Casimir bounds for a Heisenberg magnet on an infinite decorated chain of five sites per cell

Site i has spin sᵢ and spin vector Sᵢ (ħ = 1). H is the sum of h over all shifts of the site numbers by multiples of 5. Enclose the ground-state energy per cell, e₀, for
  (a) h = −S₁·S₂ + 3S₁·S₄ − S₁·S₅ + 3S₂·S₈ − S₃·S₄ + 3S₅·S₈, with spin 1/2 on site 1; 5/2 on sites 2, 3, 4 and 5
  (b) h = 2S₁·S₂ + 2S₁·S₄ + 2S₁·S₅ + S₂·S₈ + 2S₃·S₄ + S₅·S₈, with all spins 1/2
  (c) h = 3S₁·S₂ + 2S₁·S₄ + 3S₁·S₅ + 3S₂·S₈ + 2S₃·S₄ + 3S₅·S₈, with spin 1/2 on site 1; 5/2 on sites 2, 3, 4 and 5
  (d) h = 2S₁·S₂ + S₁·S₄ + 2S₁·S₅ + 2S₂·S₈ + S₃·S₄ + 2S₅·S₈, with all spins 1/2

Bounds are rounded outwards (lower ones down, upper ones up). Percentages come from the rounded numbers as printed.

(a) Giving each term its own lowest eigenvalue, e₀ ≥ −133/2. Larger blocks can do better, and the addition of angular momenta solves some of them. Translates of a term count as the same term.

If the spins of two groups of sites add up to p ≥ q, the scalar product of their spin vectors is at least −q(p + 1). Allowing stars (a site with some of its neighbours), write h as the sum of the left sides in
  −S₁·S₂ ≥ −5/4
  −S₁·S₅ ≥ −5/4
  −S₃·S₄ ≥ −25/4
  3S₁·S₄ ≥ −3·(1/2)·(7/2) = −21/4
  3S₈·(S₂ + S₅) ≥ −3·(5/2)·6 = −45
So e₀ ≥ −59. Allowing bipartite blocks (two groups with every bond between them) gains nothing.

For an upper bound, take the state, repeated every five sites, with
  S₂ + S₅ (spin 5) and S₈ coupled to spin 5/2 down, with scalar product −15 and ⟨S₂ᶻ⟩ = ⟨S₅ᶻ⟩ = −15/7, ⟨S₈ᶻ⟩ = 25/14
  S₄ and S₁ coupled to spin 2 up, with scalar product −7/4 and ⟨S₁ᶻ⟩ = −1/3, ⟨S₄ᶻ⟩ = 7/3
The moments follow from a rule: if spins p and q are coupled to total spin S with Sᶻ = S, the first has the mean z component [S(S+1) + p(p+1) − q(q+1)]/(2S + 2). In a group of sites at its largest spin p, Sᵢ acts as sᵢ/p times the group's spin, and an inner bond gives sᵢsⱼ. A bond between separate factors of the state gives ⟨Sᵢᶻ⟩⟨Sⱼᶻ⟩. This gives ⟨h⟩ = −(−1/3)·(−15/7) + 3·(−7/4) − (−1/3)·(−15/7) + 3·(−15/2) − (25/14)·(7/3) + 3·(−15/2) = −4691/84 ≤ −55.8452.

Hence −59 ≤ e₀ ≤ −55.8452, a gap of 5.6% of the trial energy's depth below the spectrum's mean (at 0).

(b) Term by term, e₀ ≥ −15/2.

Allowing stars, write h as the sum of the left sides in
  S₃·S₄ ≥ −(1/2)·(3/2) = −3/4
  2S₁·(S₂ + S₄ + S₅) ≥ −2·(1/2)·(5/2) = −5/2
  S₈·(S₂ + S₅ + S₉) ≥ −(1/2)·(5/2) = −5/4
The shared terms add up: 1 + 1 = 2 for S₃·S₄. So e₀ ≥ −9/2 = −4.5. Allowing bipartite blocks gains nothing.

For an upper bound, take the state, repeated every five sites, with
  S₁ and S₂ + S₅ (spin 1) coupled to spin 1/2 up, with scalar product −1 and ⟨S₁ᶻ⟩ = −1/6, ⟨S₂ᶻ⟩ = ⟨S₅ᶻ⟩ = 1/3
  the singlet S₃·S₄ = −3/4
This gives ⟨h⟩ = 2·(−1/2) + 2·(−1/2) + 2·(−3/4) = −7/2 = −3.5.

Hence −4.5 ≤ e₀ ≤ −3.5, a gap of 29% of the trial energy's depth below the spectrum's mean (at 0).

(c) Term by term, e₀ ≥ −84.

Allowing stars, write h as the sum of the left sides in
  S₁·(S₂ + S₅) ≥ −(1/2)·6 = −3
  2S₁·(S₂ + S₄ + S₅) ≥ −2·(1/2)·(17/2) = −17/2
  S₈·(S₂ + S₅) ≥ −(5/2)·6 = −15
  2S₈·(S₂ + S₅ + S₉) ≥ −2·(5/2)·(17/2) = −85/2
Here 1 + 2 = 3 for S₁·S₂, S₁·S₅, S₂·S₈, S₅·S₈. So e₀ ≥ −69. Allowing bipartite blocks gains nothing.

For an upper bound, take the state, repeated every five sites, with
  S₂ + S₅ + S₉ (spin 15/2) and S₁ + S₈ (spin 3) coupled to spin 9/2 up, with scalar product −51/2 and ⟨S₁ᶻ⟩ = −9/22, ⟨S₂ᶻ⟩ = ⟨S₅ᶻ⟩ = ⟨S₉ᶻ⟩ = 51/22, ⟨S₈ᶻ⟩ = −45/22
This gives ⟨h⟩ = 3·(−17/12) + 2·(−9/22)·(51/22) + 3·(−17/12) + 3·(−85/12) + 2·(−85/12) + 3·(−85/12) ≤ −67.0633.

Hence −69 ≤ e₀ ≤ −67.0633, a gap of 2.9% of the trial energy's depth below the spectrum's mean (at 0).

(d) Term by term, e₀ ≥ −15/2.

Allowing stars, write h as the sum of the left sides in
  S₁·(S₂ + S₅) ≥ −(1/2)·2 = −1
  S₁·(S₂ + S₄ + S₅) ≥ −(1/2)·(5/2) = −5/4
  S₈·(S₂ + S₅) ≥ −1
  S₈·(S₂ + S₅ + S₉) ≥ −5/4
Here 1 + 1 = 2 for S₁·S₂, S₁·S₅, S₂·S₈, S₅·S₈. So e₀ ≥ −9/2 = −4.5. Allowing bipartite blocks gains nothing.

For an upper bound, take the state, repeated every five sites, with
  S₁ + S₈ (spin 1) and S₂ + S₅ (spin 1) coupled to spin 0, with scalar product −2
  S₄ᶻ = 1/2
This gives ⟨h⟩ = 2·(−1/2) + 2·(−1/2) + 2·(−1/2) + 2·(−1/2) = −4.

Hence −4.5 ≤ e₀ ≤ −4, a gap of 13% of the trial energy's depth below the spectrum's mean (at 0).